The lowest ¹S level of H⁻, with all forces screened at κ = 0.2

Two electrons move in continuous space around a fixed nucleus of charge 1. In atomic units,
H = p₁²/2 + p₂²/2 − exp(−0.2r₁)/r₁ − exp(−0.2r₂)/r₂ + exp(−0.2r₁₂)/r₁₂.
The ¹S sector has L = 0, even parity and symmetry in the positions of 1 and 2. Its continuum starts at E∞, the screened 1s energy of H. Enclose its lowest level E₁, relative to the binding energy B₁ = E∞ − E₁, taking the bound on E₂ from a homotopy.

Bounds and the final range are rounded outwards (lower ends down, upper ends up), but Ritz values along the path to the nearest. Gaps, shortfalls and margins come from the printed numbers, unless stated otherwise.

The start. Dropping exp(−0.2r₁₂)/r₁₂ leaves H(0), two electrons in −exp(−0.2r)/r. Counting nodes in interval arithmetic gives −0.32680852 ≤ E∞ ≤ −0.32680851. Every other orbital lies above −0.013, and twice that exceeds E∞, so below E∞ one electron stays in 1s. Screening raises a level by between 0 and 0.2:
orbital | Coulomb | screened ≥ | Coulomb + 0.2
1s | −0.50000 | −0.32681 | −0.30000
2s | −0.12500 | −0.01211 | 0.07500
There is no 3s level below −0.0007.
Adding E∞, the lowest ¹S levels of H(0) are at least −0.65362 (1s²), −0.33892 (1s2s) and −0.32751 (all the rest).

The homotopy. H(t) = H(0) + t exp(−0.2r₁₂)/r₁₂ increases with t, so a lower bound on a level holds for all later t. Each step picks a t at which level j is still under the known bound ρ on level j + 1, and bounds level j by Temple's inequality, Eⱼ ≥ ⟨H⟩ − σ²/(ρ − ⟨H⟩), for a function of 81 terms with variance σ². It starts from H(0)'s level 3, and rounds each bound down:
t | known | ⟨H(t)⟩ | σ² | new
0.25 | E₃ ≥ −0.32751 | −0.328564 | 9.67e-7 | E₂ ≥ −0.32949
So the index falls from 3 to 2.

The lowest Ritz values along the path, in the homotopy's space of 81 terms, with – for those above E∞:
t | E₁ | E₂
0 | −0.65362 | −0.33892
0.25 | −0.55157 | −0.32857
0.5 | −0.46711 | –
0.75 | −0.39946 | –
1 | −0.34882 | –

Temple and Lehmann. Take the bound on E₂ as ρ = −0.32949. No level lies between E₁ and ρ, so (H − E₁)(H + 0.32949) ≥ 0. Any ψ with ⟨H⟩ < −0.32949 and variance σ² then gives E₁ ≥ ⟨H⟩ − σ²/(−0.32949 − ⟨H⟩). Temple's bound uses the lowest Rayleigh–Ritz function, and Lehmann's the function that maximizes the right-hand side, among
ψ = P(Ω) exp(−r₁ − 0.68r₂) + P(Ω − 2) exp(−2.2r₁ − 2.2r₂) + (1 ↔ 2),
where each P(n) is any polynomial of degree n in r₁, r₂, r₁₂ (absent for n < 0). The table gives the Ritz upper bound, that function's variance, the two lower bounds, and the gap from Lehmann to Ritz.
Ω | terms | Ritz | σ² | Temple | Lehmann | gap/B₁ | seconds
0 | 1 | −0.278 | 0.150 | – | – | – | 0.03
1 | 4 | −0.3434 | 0.00535 | −0.73 | −0.63 | 13 | 0.04
2 | 11 | −0.3477 | 0.00244 | −0.49 | −0.372 | 1.1 | 0.1
3 | 23 | −0.3486 | 4.11e-4 | −0.371 | −0.3529 | 0.20 | 0.2
4 | 42 | −0.34878 | 1.07e-4 | −0.3544 | −0.34938 | 0.027 | 0.4
5 | 69 | −0.348813 | 2.57e-5 | −0.3502 | −0.348907 | 0.0043 | 1
6 | 106 | −0.348819 | 5.41e-6 | −0.34910 | −0.348834 | 6.8e-4 | 2
7 | 154 | −0.3488210 | 1.34e-6 | −0.348891 | −0.3488245 | 1.6e-4 | 5
Up to Ω = 0 the Ritz value exceeds −0.32949, so no lower bound is given. At Ω = 2, by the unrounded values, Lehmann gives up about 8.6e-4 in ⟨H⟩ to cut σ² from 0.00244 to 4.34e-4. Interval arithmetic certifies −0.3488245 ≤ E₁ ≤ −0.3488210, and the upper bound gives the scale B₁ ≈ 0.02201.

A certificate of 10 terms:
ψ = (1 − 0.19r₂ + 0.41r₁₂ + 0.2r₂² − 0.13r₁r₂ − 0.087r₂r₁₂ + 0.11r₁r₁₂ − 0.037r₁₂² + 0.0094r₂r₁₂² + 0.00039r₂⁴) exp(−r₁ − 0.68r₂) + (1 ↔ 2)
has ⟨H⟩ ≈ −0.3482 and σ² ≈ 2.31e-4. Subtracting 2.31e-4/0.01871 gives E₁ ≥ −0.361, which is 0.55 B₁ short of the upper bound. Refitting without each term in turn, with unrounded coefficients, multiplies the shortfall by 65, 2.6, 28, 16, 8.8, 2.4, 5.7, 3.0, 2.4, 1.0.

Where the slack in E₁ is. By quadrature, each range of the larger distance holds these shares of the Ritz function's probability and variance:
max(r₁, r₂) | probability at Ω = 6 | σ² at Ω = 2 | σ² at Ω = 6
below 0.5 | 0.1% | 25.5% | 51.1%
0.5 to 2 | 14.1% | 58.8% | 26.4%
2 to 5 | 57.4% | 9.5% | 5.4%
5 to 10 | 25.0% | 5.1% | 9.2%
above 10 | 3.4% | 1.1% | 7.9%

What the starting level buys:
start at t = 0 | steps in t | E₂ ≥ | margin over E₁'s upper bound, in B₁
E₂ ≥ −0.33892 | none | −0.33892 | 0.45
E₃ ≥ −0.32751 | 0.25 | −0.32949 | 0.88

What follows. One unit of energy is about 27.211 eV, and the approximate values come from the lower ends. The last 2 columns show how far each lower bound falls short of the best upper one, divided by that level's scale.
k | Bₖ | ≈ Bₖ in eV | H(0) | Lehmann
1 | 0.0220124 to 0.0220160 | 0.599 | 14 | 1.6e-4
Any second ¹S level is bound by at most 0.0027.